Slowest relaxation of a stirred mixture of 2 species

N particles react by
2A ⇌ A + B, k = 2 forward, 6 back
2A ⇌ 2B, k = 2 forward, 18 back
A + B ⇌ 2B, k = 1 forward, 3 back
at rates k·nn′/N, or k·n(n − 1)/N for like reactants. Bound the master equation's least nonzero decay rate Δ, over all compositions, as N → ∞.

All bounds are rounded outwards (lower ones down, upper ones up). The percentage width comes from the printed bounds.

Write dp/dt = −Hp/N. Detailed balance holds at A:B = 3:1, so H is similar to a sum of positive terms hᵢⱼ, one for each pair of particles. Two particles: H = [[8,−6,−36], [−4,7,−6], [−4,−1,42]] on AA,AB,BB. So a pair term has norm at most 45.828.

Upper bounds. The fractions obey a′ = −6a² + 5ab + 39b², b′ = 6a² − 5ab − 39b². Near an equilibrium, linear observables are eigenfunctions up to an error of order 1/√N, so each nonzero eigenvalue x of the linearized dynamics is at least Δ. Its matrix is minus the Jacobian. For example, by composition A:B,
3:1 has [[31,−93], [−31,93]]/4, x(x − 31) = 0, so Δ ≤ 31.

Lower bounds. H² sums products of pair terms that coincide (≥ 0), share one particle (T) or are disjoint (R ≥ 0). If T + tR ≥ κH for n particles and some fixed t, averaging over the n-subsets of N particles gives T + tR(n − 3)/(N − 3) ≥ κH(N − 2)/(n − 2). For large N the left side is at most H², so Δ ≥ κ/(n − 2). For n = 3, κ is the least generalized eigenvalue away from the zero mode. On the class of connected states on which H acts:
AAA,AAB,ABB,BBB: H = [[24,−12,−36,0], [−12,22,−18,−108], [−12,−6,56,−18], [0,−4,−2,126]], T = [[456,−228,−900,1944], [−228,778,−498,−10368], [−300,−166,1640,−2178], [72,−384,−242,10602]], 11κ³ − 1446κ² + 49035κ − 470528 = 0, κ = 17.08
So Δ ≥ 17.0.
For n = 4, t = 1, κ is the least generalized eigenvalue away from the zero mode. On the class of connected states on which H acts:
AAAA,AAAB,AABB,ABBB,BBBB: H = [[48,−18,−36,0,0], [−24,45,−30,−108,0], [−24,−15,78,−36,−216], [0,−12,−8,147,−36], [0,0,−4,−3,252]], T + R = [[2208,−972,−2232,3240,7776], [−1296,3270,−1596,−14364,10368], [−1488,−798,6088,−5220,−59400], [480,−1596,−1160,17322,−11736], [96,96,−1100,−978,52992]], κ = 41.80
So Δ ≥ 20.9.

Lower bounds on Δ as n grows. Knabe's version uses only the n-particle gap ε and the pair term's norm, and the other columns are κ/(n − 2):
n | largest matrix | gap ε of H ≥ | Knabe (ε − 45.828)/(n − 2) | t = 0 | t = 1 | t = 100 | seconds
3 | 4 | 31.2 | none | 17.0 | 17.0 | 17.0 | 0.01
4 | 5 | 60.03 | 7.101 | 17.5 | 20.9 | 30.75 | 0.01
5 | 6 | 96.47 | 16.8 | 17.7 | 23.8 | 30.89 | 0.01
7 | 8 | 170.8 | 24.9944 | 18.1 | 26.8 | 30.950 | 0.02
10 | 11 | 266.9 | 27.634 | 18.4 | 28.5 | 30.972 | 0.02
15 | 16 | 423 | 29.0 | 18.6 | 29.4 | 30.983 | 0.02
25 | 26 | 733.7 | 29.9 | 18.8 | 30.16 | 30.9913 | 0.02

So 30.9913 ≤ Δ ≤ 31, a width of 0.028% of the upper bound. A worst state (uncertified) at n = 25, t = 100 has mean composition 73:27%, against 75:25% for the best equilibrium above.